Choosing moments to bound the energy of an eight-site piece of the triangular lattice in the attractive Hubbard model

The sites, with one orbital each, lie on a triangular grid:

 1   2       3
   4   5   6
     7   8

The 12 nearest-neighbour bonds are 1–2, 4–5–6, 7–8, 1–4, 2–4, 2–5, 3–6, 4–7, 5–7, 5–8 and 6–8. The Hamiltonian is H = −t Σ hᵢⱼ + U Σ nᵢ↑nᵢ↓, where hᵢⱼ = Σσ (c†ᵢσ cⱼσ + h.c.) hops along a bond. Here t = 1 and U = −6, so energies are in units of t.

E₀ is the lowest energy of this finite lattice model with 10 electrons. Which of 10 families of constraints raise a lower bound on it most cheaply?

Bounds are rounded outwards (lower ones down, upper ones up). Unless stated otherwise, gaps and percentages come from the printed numbers.

The one-electron levels are −3.415, −1.711, −0.703, 0.302, 0.569, 1.217, 1.788 and 1.954, so 10 free electrons close a shell below a gap of 0.648, at a total of −9.92. With the interaction, the best determinant found gives E₀ ≤ −32.871, and a Lanczos vector of spin 0 over 3136 determinants gives E₀ ≤ −33.833. Their difference, 0.962, serves as the correlation energy.

A ground state makes the matrix ⟨A†B⟩ positive semidefinite for A, B in any list of operators, and has ⟨A†(Σnᵢ − 10)⟩ = 0, so the least ⟨H⟩ under these conditions is a lower bound. The first list has 1, cᵢσ, nᵢ, nᵢ↑nᵢ↓, cᵢ↑cᵢ↓, the spins Sᵢ and their adjoints. Averaging over spin rotations leaves 212 unknown moments, and the bound is −39.919, which up to rounding is the free value plus U for five pairs. No state has the optimal moments found. They make site 6 empty, single and double with probabilities p₀ = 0.478, p₁ = 0.000 and p₂ = 0.522, for which Cauchy–Schwarz limits √(⟨h₃₆⟩² + ⟨h₅₆⟩² + ⟨h₆₈⟩²) to √(8p₁)(√p₀ + √p₂) = 0.00, yet they have √(1.244² + 0.745² + 1.112²) = 1.83.

At site 2 the equations of motion are
  [c₂↑, H] = −c₁↑ − c₄↑ − c₅↑ − 6n₂↓c₂↑,
  [n₂↓c₂↑, H] = −6n₂↓c₂↑ − (n₂↓c₁↑ − S⁻₂c₁↓ + c†₁↓c₂↑c₂↓) − (n₂↓c₄↑ − S⁻₂c₄↓ + c†₄↓c₂↑c₂↓) − (n₂↓c₅↑ − S⁻₂c₅↓ + c†₅↓c₂↑c₂↓).
They suggest some of these 10 candidates, each taken together with adjoints, spin-rotated images and i ↔ j:
- Hubbard operators: nᵢ↓cᵢ↑ on the 8 sites
- bond hops: c†ᵢσ cⱼσ′ on the 12 bonds
- bond pairs: cᵢσ cⱼσ′ on the 12 bonds
- charge-dressed electrons: nᵢcⱼ↑ on the 12 bonds
- pair-dressed holes: c†ⱼ↓cᵢ↑cᵢ↓ on the 12 bonds
- spin-3/2 operators: S⁺ᵢcⱼ↓ on the 12 bonds
- electron triples: cᵢ↑cᵢ↓cⱼ↑ on the 12 bonds
- distant spin dressings: Sᶻᵢcₖ↑ + S⁻ᵢcₖ↓ on the 10 pairs i, k two bonds apart
- distant charge dressings: nᵢcₖ↑ on the 10 pairs i, k two bonds apart
- three-site density matrices: ρ ⪰ 0 on the 19 connected triples

Each round tries every candidate left. The table gives the share of the remaining gap that it closes, and in brackets the moments that it adds. Of those that close at least 2% and a third of the round's largest share, the best per added moment is kept. A row ends when its family is kept, and too large means over 3500 moments. Nothing tried in round 6 reaches 2%, so we stop there. Figures for sets whose bounds aren't printed use unrounded values.

candidate | round 1 | round 2 | round 3 | round 4 | round 5 | round 6
Hubbard operators | 85% (84)
bond hops | 81% (437) | 12% (413) | 10% (341) | 0.1% (312) | 0.1% (252) | 1% (195)
bond pairs | 0% (228) | 0% (204) | 0% (175) | 0% (132) | 0% (132) | 0% (103)
charge-dressed electrons | 0% (397) | 56% (475)
pair-dressed holes | 0% (374) | 24% (494) | 51% (772)
spin-3/2 operators | 0% (345) | 0% (321) | 0% (292) | 0% (292) | 0% (292) | 1% (148)
electron triples | 0% (360) | 0% (336) | 0% (278) | 2% (132) | 1% (132) | 1% (132)
distant spin dressings | 21% (314) | 4% (398) | 6% (740) | 4% (994) | 6% (1122) | too large
distant charge dressings | 0% (310) | 7% (394) | 25% (478) | 25% (697)
three-site density matrices | 81% (1358) | 37% (1292) | 23% (1073) | 11% (845) | 8% (817)

round | added | moments | largest block | seconds for the kept set | E₀ ≥ | gap/correlation energy
1 | Hubbard operators | 296 | 16 | 0.06 | −34.766 | 97%
2 | charge-dressed electrons | 771 | 40 | 0.5 | −34.244 | 43%
3 | pair-dressed holes | 1543 | 64 | 1.8 | −34.035 | 21%
4 | distant charge dressings | 2240 | 83 | 4.5 | −33.984 | 16%
5 | three-site density matrices | 3057 | 83 | 14 | −33.972 | 14%

The charge-dressed electrons work together with the Hubbard operators: they raise the bound by under 0.001 in round 1, but by 0.522 in round 2. Once the Hubbard operators are in, the gain from bond hops falls from 4.952 to 0.111. Leaving one family out of the final set multiplies its gap by 4.9 (Hubbard operators), 2.1 (charge-dressed electrons), 1.88 (pair-dressed holes), 1.30 (distant charge dressings) and 1.09 (three-site density matrices).

Here are some uncertified moments of the optima found, beside the trial state's. Spin correlations are left out where the energy needn't fix them yet.

moment | round 1 | round 2 | round 5 | trial state
⟨n₁⟩ | 1.476 | 1.592 | 1.667 | 1.716
⟨n₂⟩ | 1.194 | 1.288 | 1.247 | 1.287
⟨n₃⟩ | 1.924 | 1.828 | 1.825 | 1.848
⟨n₄⟩ | 0.925 | 0.847 | 0.834 | 0.749
⟨n₅⟩ | 0.861 | 0.843 | 0.817 | 0.783
⟨n₁↑n₁↓⟩ | 0.703 | 0.760 | 0.802 | 0.829
⟨n₂↑n₂↓⟩ | 0.543 | 0.587 | 0.564 | 0.584
⟨n₃↑n₃↓⟩ | 0.940 | 0.895 | 0.891 | 0.904
⟨n₄↑n₄↓⟩ | 0.389 | 0.345 | 0.341 | 0.298
⟨n₅↑n₅↓⟩ | 0.345 | 0.327 | 0.317 | 0.299
⟨h₁₂⟩ | 0.538 | 0.398 | 0.341 | 0.290
⟨h₁₄⟩ | 0.607 | 0.599 | 0.514 | 0.514
⟨h₂₄⟩ | 0.623 | 0.483 | 0.566 | 0.584
⟨h₂₅⟩ | 0.692 | 0.786 | 0.749 | 0.737
⟨h₃₆⟩ | 0.421 | 0.484 | 0.503 | 0.488
⟨S₁·S₂⟩ | – | – | −0.016 | −0.014
⟨S₁·S₄⟩ | – | – | −0.024 | −0.023
⟨S₂·S₄⟩ | – | – | −0.027 | −0.028
⟨S₂·S₅⟩ | – | – | −0.041 | −0.036

The mean occupations per one-electron orbital, each rounded on its own, are:

level | round 1 | round 2 | round 5 | trial state
−3.415 | 1.941 | 1.867 | 1.846 | 1.835
−1.711 | 1.855 | 1.805 | 1.788 | 1.770
−0.703 | 1.810 | 1.795 | 1.790 | 1.783
0.302 | 1.507 | 1.572 | 1.561 | 1.540
0.569 | 1.223 | 1.419 | 1.405 | 1.410
1.217 | 0.847 | 0.882 | 0.750 | 0.752
1.788 | 0.406 | 0.329 | 0.438 | 0.466
1.954 | 0.412 | 0.331 | 0.422 | 0.443

With the multipliers checked in interval arithmetic, the families kept give −33.972 ≤ E₀ ≤ −33.833. For other values of U, here is the bracket with the first list and Hubbard operators, and the share of it that one more family closes.

U | −8 | −2 | 1 | 2 | 4 | 8 | 16
E₀ ≤ | −43.062 | −16.957 | −6.822 | −3.994 | 1.051 | 9.962 | 26.523
E₀ ≥ | −44.020 | −17.321 | −6.973 | −4.466 | 0.007 | 8.362 | 24.572
bond hops | 11% | 11% | 21% | 26% | 27% | 23% | 18%
bond pairs | 0% | 0% | 0% | 0% | 0% | 0% | 0%
charge-dressed electrons | 61% | 43% | 40% | 36% | 36% | 39% | 42%
pair-dressed holes | 26% | 19% | 20% | 17% | 14% | 6% | 3%
spin-3/2 operators | 0% | 0% | 0% | 0% | 0% | 0% | 0%
electron triples | 0% | 0% | 0% | 0% | 0% | 0% | 0%
distant spin dressings | 3% | 9% | 34% | 28% | 18% | 10% | 7%
distant charge dressings | 7% | 9% | 14% | 7% | 4% | 2% | 1%
three-site density matrices | 43% | 20% | 26% | 37% | 46% | 54% | 61%